Adsorbed layer on the square lattice, with V₁, V₃, W₁ and W₂

The infinite square lattice consists of the integer points (x, y), with metric R² = x² + y². Each site has an occupation n = 0 or 1, and H = Σ V nᵢnⱼ + Σ W nᵢnⱼnₖ, counting each pair once, with couplings labelled by symmetry class. The particles model adatoms on the hollow sites of an fcc(100) face, ignoring any lower symmetry of the substrate. W₁ acts on every image of the right triangle (0,0), (1,0), (0,1) (4 per site). W₂ acts on every image of the straight row (0,0), (1,0), (2,0) (2 per site).

class | R² | example | pairs per site
1 | 1 | (0,0) to (1,0) | 2
3 | 4 | (0,0) to (2,0) | 2

Bound the least energy per site E₀ at each coverage θ from 0 to 1, for (V₁, V₃, W₁, W₂) = (12, 1, −3, −2), (4, −1, −1, −1), (8, 1, 3, −1), (6, 6, −1, −1), (5, 1, −1, 1), (5, −1, 1, 1), (3, 1, −1, 1), (8, 9, −1, −4), (5, 1, 1, 1) and (8, 5, 2, 1).

With spatial averages θ = ⟨n⟩, P = ⟨nᵢnⱼ⟩ and T = ⟨nᵢnⱼnₖ⟩, the energy per site is E = 2V₁P₁ + 2V₃P₃ + 4W₁T₁ + 2W₂T₂. An inequality that holds in every state of a small cluster can be averaged over all the cluster's symmetry images. That makes it a linear constraint on these moments in any configuration, periodic or not. Below, a, b, c, … are the values on a cluster's sites, in order, and brackets give the classes of their pairs. Coexisting domains of two structures attain the chord between their points (θ, E). Kanamori's method proves a chord to be E₀ by writing E minus the chord as a sum of nonnegative terms.

For (12, 1, −3, −2), E = 24P₁ + 2P₃ − 12T₁ − 4T₂. A search of periodic cells suggests these structures, with moments (θ, P₁, P₃, T₁, T₂):
I: the empty lattice; (0, 0, 0, 0, 0); E = 0
II: particles only where x − y ≡ 0 mod 3 (3-site cell); (1/3, 0, 0, 0, 0); E = 0
III: particles only where x + y ≡ 0 mod 2 (2-site √2×√2 cell); (1/2, 0, 1/2, 0, 0); E = 1
IV: the full lattice; (1, 1, 1, 1, 1); E = 10

On the right triangle a (0,0), b (1,0), c (0,1) [ab, ac in class 1; abc in T₁], ⟨ab(1−c) + ac(1−b)⟩ = 2P₁ − 2T₁, so L₁ = P₁ − T₁ ≥ 0.
On the straight row a (0,0), b (1,0), c (2,0) [ab, bc in class 1; abc in T₂], ⟨ab(1−c) + bc(1−a)⟩ = 2P₁ − 2T₂, so L₂ = P₁ − T₂ ≥ 0.
Chord I–II is exact, as E = 12L₁ + 4L₂ + 8P₁ + 2P₃ ≥ 0.
On (0,0), (1,0), (2,0) [ab, bc in class 1; ac in 3; abc in T₂], L₃ = ⟨(1−a)(1−b)(1−c)⟩ = 1 − 3θ + 2P₁ + P₃ − T₂ ≥ 0.
Chord II–III is exact, as E − (6θ − 2) = 12L₁ + 2L₂ + 2L₃ + 6P₁ ≥ 0.
On (0,0), (1,0) [in class 1], L₄ = ⟨(1−a)(1−b)⟩ = 1 − 2θ + P₁ ≥ 0.
Chord III–IV is exact, as E − (18θ − 8) = 12L₁ + 2L₂ + 2L₃ + 6L₄ ≥ 0.

So at chemical potential μ the ground state has θ = 1/3 for 0 < μ < 6 and θ = 1/2 for 6 < μ < 18. A linear program at fixed θ also bounds E₀, starting from the range that the one-site moment leaves each term alone (Fréchet's inequalities). The table gives its bound at the θ of II and III as larger clusters are admitted, and the worst gap there, relative to the 7/2 by which III beats a random arrangement with the same θ, which has E = 9/2.

θ | 1/3 | 1/2 | gap
each term alone (Fréchet) | −16/3 | −8 | 257%
plus L on ≤ 3 sites | 0 | 1 | 0

For (4, −1, −1, −1), E = 8P₁ − 2P₃ − 4T₁ − 2T₂. The candidates are:
I: θ = 0, E = 0
III: θ = 1/2, E = −1
IV: θ = 1, E = 0

On (0,0), (2,0) [in class 3], L₅ = ⟨b(1−a)⟩ = θ − P₃ ≥ 0.
Chord I–III is exact, as E + 2θ = 4L₁ + 2L₂ + 2L₅ + 2P₁ ≥ 0.
Chord III–IV is exact, as E − (2θ − 2) = 4L₁ + 2L₂ + 2L₄ + 2L₅ ≥ 0.
So θ = 1/2 for −2 < μ < 2. At θ = 1/2 the linear program's bound, with Fréchet's inequalities always kept, drops from −1 to −3 without L₁. No other single L matters there.

For (8, 1, 3, −1), E = 16P₁ + 2P₃ + 12T₁ − 2T₂. The candidates are:
I: θ = 0, E = 0
II: θ = 1/3, E = 0
III: θ = 1/2, E = 1
V: vacancies only at (0,0), with periods (2,0), (0,2) (4-site 2×2 cell); (3/4, 1/2, 3/4, 1/4, 1/2); E = 23/2
IV: θ = 1, E = 28

Chord I–II is exact, as E = 2L₂ + 14P₁ + 2P₃ + 12T₁ ≥ 0.
Chord II–III is exact, as E − (6θ − 2) = 2L₃ + 12P₁ + 12T₁ ≥ 0.
On the square a (0,0), b (1,0), c (0,1), d (1,1), add these lines, whose means follow the arrows:
  −(a + b + c + d) → −4θ
  abc + abd + acd + bcd → 4T₁
Over 2⁴ states the least sum is −2, so L₆ = 1 − 2θ + 2T₁ ≥ 0.
Chord III–V is exact, as E − (42θ − 20) = 2L₃ + 12L₄ + 6L₆ ≥ 0.
On the sites of L₁, L₇ = ⟨a(1−b)(1−c)⟩ = θ − 2P₁ + T₁ ≥ 0.
Chord V–IV is exact, as E − (66θ − 38) = 2L₃ + 36L₄ + 12L₇ ≥ 0.
So θ = 1/3 for 0 < μ < 6, θ = 1/2 for 6 < μ < 42 and θ = 3/4 for 42 < μ < 66. At θ = 1/2 the linear program's bound drops from 1 to 0 without L₃. No other single L matters there.

For (6, 6, −1, −1), E = 12P₁ + 12P₃ − 4T₁ − 2T₂. The candidates are:
I: θ = 0, E = 0
II: θ = 1/3, E = 0
VI: particles only where x − y ≡ 0, 1 mod 4 (4-site cell); (1/2, 1/4, 0, 1/8, 0); E = 5/2
VII: vacancies only where x − y ≡ 0 mod 3 (3-site cell); (2/3, 1/3, 1/3, 1/6, 0); E = 22/3
IV: θ = 1, E = 18

Chord I–II is exact, as E = 4L₁ + 2L₂ + 6P₁ + 12P₃ ≥ 0.
On a (−1,0), b (0,0), c (1,0), d (0,1) [bd in class 1; abc in T₂; abd, bcd in T₁], L₈ = ⟨abc(1−d) + bd(1−a)(1−c)⟩ = P₁ − 2T₁ + T₂ ≥ 0.
Chord II–VI is exact, as E − (15θ − 5) = 5L₃ + 2L₈ + 7P₃ + T₂ ≥ 0.
On the sites of L₅, L₉ = ⟨(1−a)(1−b)⟩ = 1 − 2θ + P₃ ≥ 0.
Chord VI–VII is exact, as E − (29θ − 12) = 5L₃ + 2L₈ + 7L₉ + T₂ ≥ 0.
Chord VII–IV is exact, as E − (32θ − 14) = 4L₃ + 2L₄ + 2L₈ + 8L₉ ≥ 0.
So θ = 1/3 for 0 < μ < 15, θ = 1/2 for 15 < μ < 29 and θ = 2/3 for 29 < μ < 32. At θ = 1/2 the linear program's bound drops from 5/2 to 0 without L₃ and 2 without L₈. No other single L matters there.

For (5, 1, −1, 1), E = 10P₁ + 2P₃ − 4T₁ + 2T₂. The candidates are:
I: θ = 0, E = 0
II: θ = 1/3, E = 0
III: θ = 1/2, E = 1
VII: θ = 2/3, E = 10/3
IV: θ = 1, E = 10

Chord I–II is exact, as E = 4L₁ + 6P₁ + 2P₃ + 2T₂ ≥ 0.
Chord II–III is exact, as E − (6θ − 2) = 4L₁ + 2L₃ + 2P₁ + 4T₂ ≥ 0.
Chord III–VII is exact, as E − (14θ − 6) = 2L₃ + 4L₄ + 2L₈ + 2T₂ ≥ 0.
Chord VII–IV is exact, as E − (20θ − 10) = 8L₄ + 2L₈ + 2L₉ ≥ 0.
So θ = 1/3 for 0 < μ < 6, θ = 1/2 for 6 < μ < 14 and θ = 2/3 for 14 < μ < 20. At θ = 1/2 the linear program's bound drops from 1 to 0 without L₃. No other single L matters there.

For (5, −1, 1, 1), E = 10P₁ − 2P₃ + 4T₁ + 2T₂. The candidates are:
I: θ = 0, E = 0
III: θ = 1/2, E = −1
V: θ = 3/4, E = 11/2
IV: θ = 1, E = 14

Chord I–III is exact, as E + 2θ = 2L₅ + 10P₁ + 4T₁ + 2T₂ ≥ 0.
On the sites of L₃, ⟨a(1−b)(1−c) + c(1−a)(1−b)⟩ = 2θ − 2P₁ − 2P₃ + 2T₂, so L₁₀ = θ − P₁ − P₃ + T₂ ≥ 0.
Chord III–V is exact, as E − (26θ − 14) = 12L₄ + 2L₆ + 2L₁₀ ≥ 0.
Chord V–IV is exact, as E − (34θ − 20) = 20L₄ + 4L₇ + 2L₁₀ ≥ 0.
So θ = 1/2 for −2 < μ < 26 and θ = 3/4 for 26 < μ < 34.

For (3, 1, −1, 1), E = 6P₁ + 2P₃ − 4T₁ + 2T₂. The candidates are:
I: θ = 0, E = 0
II: θ = 1/3, E = 0
VII: θ = 2/3, E = 2
IV: θ = 1, E = 6

Chord I–II is exact, as E = 4L₁ + 2P₁ + 2P₃ + 2T₂ ≥ 0.
Chord II–VII is exact, as E − (6θ − 2) = 2L₃ + 2L₈ + 2T₂ ≥ 0.
Chord VII–IV is exact, as E − (12θ − 6) = 4L₄ + 2L₈ + 2L₉ ≥ 0.
So θ = 1/3 for 0 < μ < 6 and θ = 2/3 for 6 < μ < 12. At θ = 2/3 the linear program's bound drops from 2 to 4/3 without L₈. No other single L matters there.

For (8, 9, −1, −4), E = 16P₁ + 18P₃ − 4T₁ − 8T₂. The candidates are:
I: θ = 0, E = 0
II: θ = 1/3, E = 0
VI: θ = 1/2, E = 7/2
IV: θ = 1, E = 22

Chord I–II is exact, as E = 4L₁ + 8L₂ + 4P₁ + 18P₃ ≥ 0.
On (0,0), (1,0), (2,0) [ac in class 3; abc in T₂], L₁₁ = ⟨ac(1−b)⟩ = P₃ − T₂ ≥ 0.
Chord II–VI is exact, as E − (21θ − 7) = 7L₃ + 2L₈ + 3L₁₁ + 8P₃ ≥ 0.
Chord VI–IV is exact, as E − (37θ − 15) = 7L₃ + 2L₈ + 8L₉ + 3L₁₁ ≥ 0.
So θ = 1/3 for 0 < μ < 21 and θ = 1/2 for 21 < μ < 37. At θ = 1/2 the linear program's bound drops from 7/2 to 0 without L₃, 3 without L₈ and 2 without L₁₁. No other single L matters there.

For (5, 1, 1, 1), E = 10P₁ + 2P₃ + 4T₁ + 2T₂. The candidates are:
I: θ = 0, E = 0
II: θ = 1/3, E = 0
III: θ = 1/2, E = 1
VII: θ = 2/3, E = 14/3
VIII: vacancies only where 2x − y ≡ 0 mod 5 (5-site √5×√5 cell); (4/5, 3/5, 3/5, 2/5, 2/5); E = 48/5
IV: θ = 1, E = 18

Chord I–II is exact, as E = 10P₁ + 2P₃ + 4T₁ + 2T₂ ≥ 0.
Chord II–III is exact, as E − (6θ − 2) = 2L₃ + 6P₁ + 4T₁ + 4T₂ ≥ 0.
Chord III–VII is exact, as E − (22θ − 10) = 2L₃ + 6L₄ + 2L₆ + 4T₂ ≥ 0.
On the centred square a (0,−1), b (−1,0), c (0,0), d (1,0), e (0,1), add:
  3c → 3θ
  −2(ac + bc + cd + ce) → −8P₁
  abc + acd + bce + cde → 4T₁
  ace + bcd → 2T₂
Over 2⁵ states the least sum is 0, so L₁₂ = 3θ − 8P₁ + 4T₁ + 2T₂ ≥ 0.
Chord VII–VIII is exact, as E − (37θ − 20) = 18L₄ + 2L₉ + L₁₂ ≥ 0.
Chord VIII–IV is exact, as E − (42θ − 24) = 20L₄ + 4L₇ + 4L₉ + 2L₁₀ ≥ 0.
So θ = 1/3 for 0 < μ < 6, θ = 1/2 for 6 < μ < 22, θ = 2/3 for 22 < μ < 37 and θ = 4/5 for 37 < μ < 42. At θ = 1/2 the linear program's bound drops from 1 to 0 without L₃. No other single L matters there.

For (8, 5, 2, 1), E = 16P₁ + 10P₃ + 8T₁ + 2T₂. The candidates are:
I: θ = 0, E = 0
II: θ = 1/3, E = 0
IX: particles only at (0,0), (2,0), (1,1), (1,2), with periods (3,0), (0,3) (9-site 3×3 cell); (4/9, 1/9, 1/9, 0, 0); E = 26/9
X: particles only where 2x + y ≡ 0, 1 mod 4 (4-site cell); (1/2, 1/8, 1/4, 0, 0); E = 9/2
VII: θ = 2/3, E = 10
VIII: θ = 4/5, E = 98/5
IV: θ = 1, E = 36

Chord I–II is exact, as E = 16P₁ + 10P₃ + 8T₁ + 2T₂ ≥ 0.
On a (0,0), b (1,0), c (2,0), d (0,1), e (1,1), f (2,1), g (1,2), add:
  2g − (d + e + f) − 2b − 3(a + c) → −9θ
  2(ab + bc) + ad + cf − eg → 5P₁
  3ac + df → 4P₃
  ae + ce − (dg + fg) → 0, in a further class 2, with R² = 2
  af + cd − (ag + cg) → 0, in a further class 4, with R² = 5
  bde + bef + deg + efg → 4T₁
  −def − 2abc → −3T₂
Over 2⁷ states the least sum is −3, so L₁₃ = 3 − 9θ + 5P₁ + 4P₃ + 4T₁ − 3T₂ ≥ 0.
Chord II–IX is exact, as E − (26θ − 26/3) = (14/3)L₃ + (4/3)L₁₃ + (8/3)T₁ + (32/3)T₂ ≥ 0.
On the sites of L₁₂, add:
  c → θ
  −(ac + bc + cd + ce) → −4P₁
  abc + acd + bce + cde → 4T₁
  ace + bcd → 2T₂
Over 2⁵ states the least sum is 0, so L₁₄ = θ − 4P₁ + 4T₁ + 2T₂ ≥ 0.
Chord IX–X is exact, as E − (29θ − 10) = 10L₃ + L₁₄ + 4T₁ + 10T₂ ≥ 0.
Chord X–VII is exact, as E − (33θ − 12) = 10L₃ + 2L₆ + L₁₄ + 10T₂ ≥ 0.
Chord VII–VIII is exact, as E − (72θ − 38) = 2L₃ + 28L₄ + 8L₉ + 2L₁₂ ≥ 0.
Chord VIII–IV is exact, as E − (82θ − 46) = 34L₄ + 8L₇ + 12L₉ + 2L₁₀ ≥ 0.
So θ = 1/3 for 0 < μ < 26, θ = 4/9 for 26 < μ < 29, θ = 1/2 for 29 < μ < 33, θ = 2/3 for 33 < μ < 72 and θ = 4/5 for 72 < μ < 82.

The searches whose results were kept took 0.9 s.